Counting the levels of a sum of inverse powers

In the continuum in three dimensions, H = −∇² + V(r) (ħ = 1, mass ½), with V(r) = −1/√r − 6/r. For E = −0.4, −0.6 and −1, limit the number N(ℓ) of levels below E with angular momentum ℓ, and the total Σ(2ℓ + 1)N(ℓ).

Limits and their constants are rounded outwards to the digits shown (lower ones down, upper ones up), before being turned into whole counts. The tables' limits and the percentages come from the printed numbers.

In t = ln r, N(ℓ) counts the levels of −d²/dt² − q below −λ², where λ = ℓ + ½ and q = r²(E − V). At E = −0.4, q = 6r + r^(3/2) − 0.4r², which peaks at r ≈ 15 and vanishes at 28.3. As q ≤ 58.13 ≤ 8.5², only ℓ ≤ 7 can count (Hardy). Each nodal interval needs its own share of ∫q₊^p dt, where q₊ = max(q, 0) (Bargmann for p = 1, otherwise Glaser–Martin–Grosse–Thirring):
∫q₊ dt ≈ 109.99, times 1/2, gives N ≤ 54.995/λ
∫q₊² dt ≈ 4254.7, times 3/16, gives N ≤ 797.8/λ³
∫q₊⁴ dt ≈ 9854200, times 945/8192, gives N ≤ 1137000/λ⁷
∫√q₊ dt ≈ 22.786, times 2/π, gives N ≤ 14.51, as V is monotonic (Calogero–Cohn)
Solvable wells in t, with y ∝ r^b, give both limits. Morse's c + A(2y − y²) has ⌈(√A − √(λ² − c))/|b| − ½⌉ levels. A negative count means none. Interval arithmetic proves:
(a) Aimed at ℓ = 0, y = (r/15)^(5/4) allows q ≥ 58(2y − y²), so N ≥ ⌈5.592 − 4λ/5⌉.
(b) Aimed at ℓ = 0, y = r/15 allows q ≤ 59(2y − y²), so N ≤ ⌈7.182 − λ⌉.
The table has the three integral limits that depend on λ, which are to be rounded down, and the lettered ones, which are to be rounded up. Then come the range that all the limits prove, Calogero and Cohn's included, and the true N from a validated node count.
ℓ | p=1 | p=2 | p=4 | (a) | (b) | proved | N
0 | 109.99 | 6390 | 146000000 | 5.19 | 6.69 | 6–7 | 7
1 | 36.7 | 237 | 66600 | 4.39 | 5.69 | 5–6 | 6
2 | 21.998 | 51.1 | 1870 | 3.59 | 4.69 | 4–5 | 5
3 | 15.8 | 18.7 | 177 | 2.79 | 3.69 | 3–4 | 4
4 | 12.3 | 8.76 | 30.5 | 1.99 | 2.69 | 2–3 | 3
5 | 9.9991 | 4.80 | 7.47 | 1.19 | 1.69 | 2 | 2
6 | 8.47 | 2.91 | 2.32 | 0.39 | 0.69 | 1 | 1
7 | 7.34 | 1.90 | 0.86 | −0.41 | −0.31 | 0 | 0
The total, 140, is bracketed by 6 + 15 + 20 + 21 + 18 + 22 + 13 = 115 and 7 + 18 + 25 + 28 + 27 + 22 + 13 = 140. For ℓ ≤ 7, Bargmann alone allows 843, and all the integrals 366. Numerically, as λ rises from ½, N drops at λ ≈ 0.77, 1.81, 2.86, 3.92, 4.98, 6.04 and 7.09. These have Σλ ≈ 27.47 and Σλ³ ≈ 790.3, which are 50% and 99% of their Lieb–Thirring limits, 54.995 and 797.8.

At E = −0.6, q = 6r + r^(3/2) − 0.6r², which peaks at r ≈ 8.7 and vanishes at 16.8. As q ≤ 32.45 ≤ 6.5², only ℓ ≤ 5 can count. The integrals are about 62.035, 1339.7, 966870 and 17.188, so N ≤ 31.02/λ, 251.2/λ³, 111600/λ⁷ and 10.95.
(a) Aimed at ℓ = 4, y = r/8 allows q ≥ −7.47 + 39(2y − y²), so N ≥ ⌈5.744 − √(λ² + 7.47)⌉.
(b) Aimed at ℓ = 0, y = (r/8.7)^(5/4) allows q ≥ 32(2y − y²), so N ≥ ⌈4.025 − 4λ/5⌉.
(c) Aimed at ℓ = 0, y = r/8.7 allows q ≤ 33(2y − y²), so N ≤ ⌈5.245 − λ⌉.
ℓ | p=1 | p=2 | p=4 | (a) | (b) | (c) | proved | N
0 | 62.1 | 2010 | 14300000 | 2.96 | 3.62 | 4.75 | 4–5 | 5
1 | 20.7 | 74.5 | 6540 | 2.62 | 2.82 | 3.75 | 3–4 | 4
2 | 12.5 | 16.1 | 183 | 2.03 | 2.02 | 2.75 | 3 | 3
3 | 8.87 | 5.86 | 17.4 | 1.30 | 1.22 | 1.75 | 2 | 2
4 | 6.90 | 2.76 | 2.99 | 0.47 | 0.42 | 0.75 | 1 | 1
5 | 5.64 | 1.51 | 0.74 | −0.40 | −0.38 | −0.25 | 0 | 0
The total, 55, is bracketed by 4 + 9 + 15 + 14 + 9 = 51 and 5 + 12 + 15 + 14 + 9 = 55.

At E = −1, q = 6r + r^(3/2) − r², which peaks at r ≈ 4.6 and vanishes at 9.00. As q ≤ 16.31 ≤ 4.5², only ℓ ≤ 3 can count. The integrals are about 31.500, 341.94, 62319 and 12.301, so N ≤ 15.76/λ, 64.12/λ³, 7189/λ⁷ and 7.84.
(a) Aimed at ℓ = 2, y = r/4.3 allows q ≥ −3.08 + 19(2y − y²), so N ≥ ⌈3.858 − √(λ² + 3.08)⌉.
(b) Aimed at ℓ = 0, y = r/3.6 allows q ≥ −0.27 + 13(2y − y²), so N ≥ ⌈3.105 − √(λ² + 0.27)⌉.
(c) Aimed at ℓ = 0, y = r/4.6 allows q ≤ 17(2y − y²), so N ≤ ⌈3.624 − λ⌉.
ℓ | p=1 | p=2 | p=4 | (a) | (b) | (c) | proved | N
0 | 31.6 | 513 | 921000 | 2.03 | 2.38 | 3.13 | 3–4 | 3
1 | 10.6 | 18.999 | 421 | 1.54 | 1.51 | 2.13 | 2–3 | 2
2 | 6.31 | 4.11 | 11.8 | 0.80 | 0.55 | 1.13 | 1–2 | 1
3 | 4.51 | 1.50 | 1.12 | −0.06 | −0.44 | 0.13 | 0–1 | 1
The total, 21, is bracketed by 3 + 6 + 5 = 14 and 4 + 9 + 10 + 7 = 30.

Where the rounded working above lands on a short decimal, the bound is taken one unit further out, to allow for the digits not shown.